Counting the bound states of the well r²/(1 + r)¹⁰

In the continuum in three dimensions, H = −∇² + V(r) (ħ = 1, mass ½), with V(r) = −60000r²/(1 + r)¹⁰. For E = 0, −100 and −220, limit the number N(ℓ) of levels below E with angular momentum ℓ, and the total Σ(2ℓ + 1)N(ℓ).

Limits and their constants are rounded outwards to the digits shown (lower ones down, upper ones up), before being turned into whole counts. The tables' limits and the percentages come from the printed numbers.

In t = ln r, N(ℓ) counts the levels of −d²/dt² − q below −λ², where λ = ℓ + ½ and q = r²(E − V). At E = 0, q = 60000r⁴/(1 + r)¹⁰, which peaks at r ≈ 0.67. As q ≤ 71.67 ≤ 8.5², only ℓ ≤ 7 can count (Hardy). Each nodal interval needs its own share of ∫q₊^p dt, where q₊ = max(q, 0) (Bargmann for p = 1, otherwise Glaser–Martin–Grosse–Thirring):
∫q₊ dt = 2500/21 ≈ 119.05, times 1/2, gives N ≤ 59.53/λ
∫q₊² dt = 25000000/4199 ≈ 5953.8, times 3/16, gives N ≤ 1117/λ³
∫q₊⁴ dt ≈ 2.1479×10⁷, times 945/8192, gives N ≤ 2478000/λ⁷
Solvable wells in t, with y ∝ r^b, give both limits. Pöschl and Teller's c + Ay/(1 + y)² has ⌈(√(A + b²/4) − 2√(λ² − c))/b − ½⌉ levels. A negative count means none. Interval arithmetic proves:
(a) Aimed at ℓ = 5, y = (r/0.67)² allows q ≥ −17.67 + 356y/(1 + y)², so N ≥ ⌈8.947 − √(λ² + 17.67)⌉.
(b) Aimed at ℓ = 0, y = (r/0.61)^(5/2) allows q ≥ −0.9 + 276y/(1 + y)², so N ≥ ⌈6.164 − 4√(λ² + 0.9)/5⌉.
(c) Aimed at ℓ = 0, y = (r/0.65)^(5/2) allows q ≤ 332y/(1 + y)², so N ≤ ⌈6.806 − 4λ/5⌉.
The table has the three integral limits that depend on λ, which are to be rounded down, and the lettered ones, which are to be rounded up. Then come the range that all the limits prove, and the true N from a validated node count.
ℓ | p=1 | p=2 | p=4 | (a) | (b) | (c) | proved | N
0 | 119.1 | 8940 | 318000000 | 4.71 | 5.30 | 6.41 | 6–7 | 6
1 | 39.7 | 331 | 146000 | 4.48 | 4.74 | 5.61 | 5–6 | 6
2 | 23.9 | 71.5 | 4060 | 4.05 | 4.02 | 4.81 | 5 | 5
3 | 17.1 | 26.1 | 386 | 3.47 | 3.26 | 4.01 | 4–5 | 4
4 | 13.3 | 12.3 | 66.4 | 2.78 | 2.48 | 3.21 | 3–4 | 3
5 | 10.9 | 6.72 | 16.3 | 2.02 | 1.69 | 2.41 | 3 | 3
6 | 9.16 | 4.07 | 5.06 | 1.20 | 0.90 | 1.61 | 2 | 2
7 | 7.94 | 2.65 | 1.86 | 0.34 | 0.11 | 0.81 | 1 | 1
The total, 178, is bracketed by 6 + 15 + 25 + 28 + 27 + 33 + 26 + 15 = 175 and 7 + 18 + 25 + 35 + 36 + 33 + 26 + 15 = 195. For ℓ ≤ 7, Bargmann alone allows 919, and all the integrals 711. Numerically, as λ rises from ½, N drops at λ ≈ 1.75, 3.14, 4.43, 5.64, 6.80 and 7.93. These have Σλ ≈ 29.69 and Σλ³ ≈ 1116, which are 50% and 99.9% of their Lieb–Thirring limits, 59.53 and 1117.

At E = −100, q = 60000r⁴/(1 + r)¹⁰ − 100r², which peaks at r ≈ 0.48 and vanishes at 0.0528 and 0.824. As q ≤ 40.14 ≤ 6.5², only ℓ ≤ 5 can count. The integrals are about 42.621, 1239.1 and 1433000, so N ≤ 21.32/λ, 232.4/λ³ and 165400/λ⁷.
Morse's c + A(2y − y²) has ⌈(√A − √(λ² − c))/|b| − ½⌉ levels.
(a) Aimed at ℓ = 4, y = r/0.48 allows q ≥ −54.63 + 94(2y − y²), so N ≥ ⌈9.195 − √(λ² + 54.63)⌉.
(b) Aimed at ℓ = 0, y = (r/0.51)^(3/2) allows q ≥ −8.85 + 47(2y − y²), so N ≥ ⌈4.070 − 2√(λ² + 8.85)/3⌉.
(c) Aimed at ℓ = 4, y = (r/0.46)⁴ allows q ≤ 9.03 + 136y/(1 + y)², so N ≤ ⌈2.459 − √(λ² − 9.03)/2⌉ for λ² > 9.03.
(d) Aimed at ℓ = 0, y = (r/0.45)³ allows q ≤ 168y/(1 + y)², so N ≤ ⌈3.850 − 2λ/3⌉.
ℓ | p=1 | p=2 | p=4 | (a) | (b) | (c) | (d) | proved | N
0 | 42.7 | 1860 | 21200000 | 1.78 | 2.05 | none | 3.52 | 3–4 | 3
1 | 14.3 | 68.9 | 9690 | 1.65 | 1.84 | none | 2.85 | 2–3 | 3
2 | 8.53 | 14.9 | 271 | 1.39 | 1.47 | none | 2.19 | 2–3 | 2
3 | 6.10 | 5.43 | 25.8 | 1.01 | 1.007 | 1.57 | 1.52 | 2 | 2
4 | 4.74 | 2.56 | 4.43 | 0.54 | 0.47 | 0.79 | 0.85 | 1 | 1
5 | 3.88 | 1.40 | 1.09 | −0.02 | −0.10 | 0.16 | 0.19 | 0–1 | 1
The total, 56, is bracketed by 3 + 6 + 10 + 14 + 9 = 42 and 4 + 9 + 15 + 14 + 9 + 11 = 62.

At E = −220, q = 60000r⁴/(1 + r)¹⁰ − 220r², which peaks at r ≈ 0.38 and vanishes at 0.0956 and 0.561. As q ≤ 18.19 ≤ 4.5², only ℓ ≤ 3 can count. The integrals are about 15.151, 201.48 and 47854, so N ≤ 7.576/λ, 37.78/λ³ and 5521/λ⁷.
(a) Aimed at ℓ = 2, y = (r/0.38)^(3/2) allows q ≥ −11.45 + 29(2y − y²), so N ≥ ⌈3.090 − 2√(λ² + 11.45)/3⌉.
(b) Aimed at ℓ = 0, y = (r/0.39)² allows q ≥ −2.93 + 20(2y − y²), so N ≥ ⌈1.736 − √(λ² + 2.93)/2⌉.
(c) Aimed at ℓ = 2, y = (r/0.36)⁴ allows q ≤ 0.99 + 72y/(1 + y)², so N ≤ ⌈1.680 − √(λ² − 0.99)/2⌉ for λ² > 0.99.
(d) Aimed at ℓ = 0, y = (r/0.35)⁴ allows q ≤ 0.08 + 80y/(1 + y)², so N ≤ ⌈1.792 − √(λ² − 0.08)/2⌉.
ℓ | p=1 | p=2 | p=4 | (a) | (b) | (c) | (d) | proved | N
0 | 15.2 | 303 | 707000 | 0.80 | 0.84 | none | 1.59 | 1–2 | 1
1 | 5.06 | 11.2 | 324 | 0.62 | 0.59 | 1.12 | 1.06 | 1–2 | 1
2 | 3.04 | 2.42 | 9.05 | 0.28 | 0.22 | 0.54 | 0.56 | 1 | 1
3 | 2.17 | 0.89 | 0.86 | −0.16 | −0.22 | 0.01 | 0.05 | 0 | 0
The total, 9, is bracketed by 1 + 3 + 5 = 9 and 2 + 6 + 5 = 13.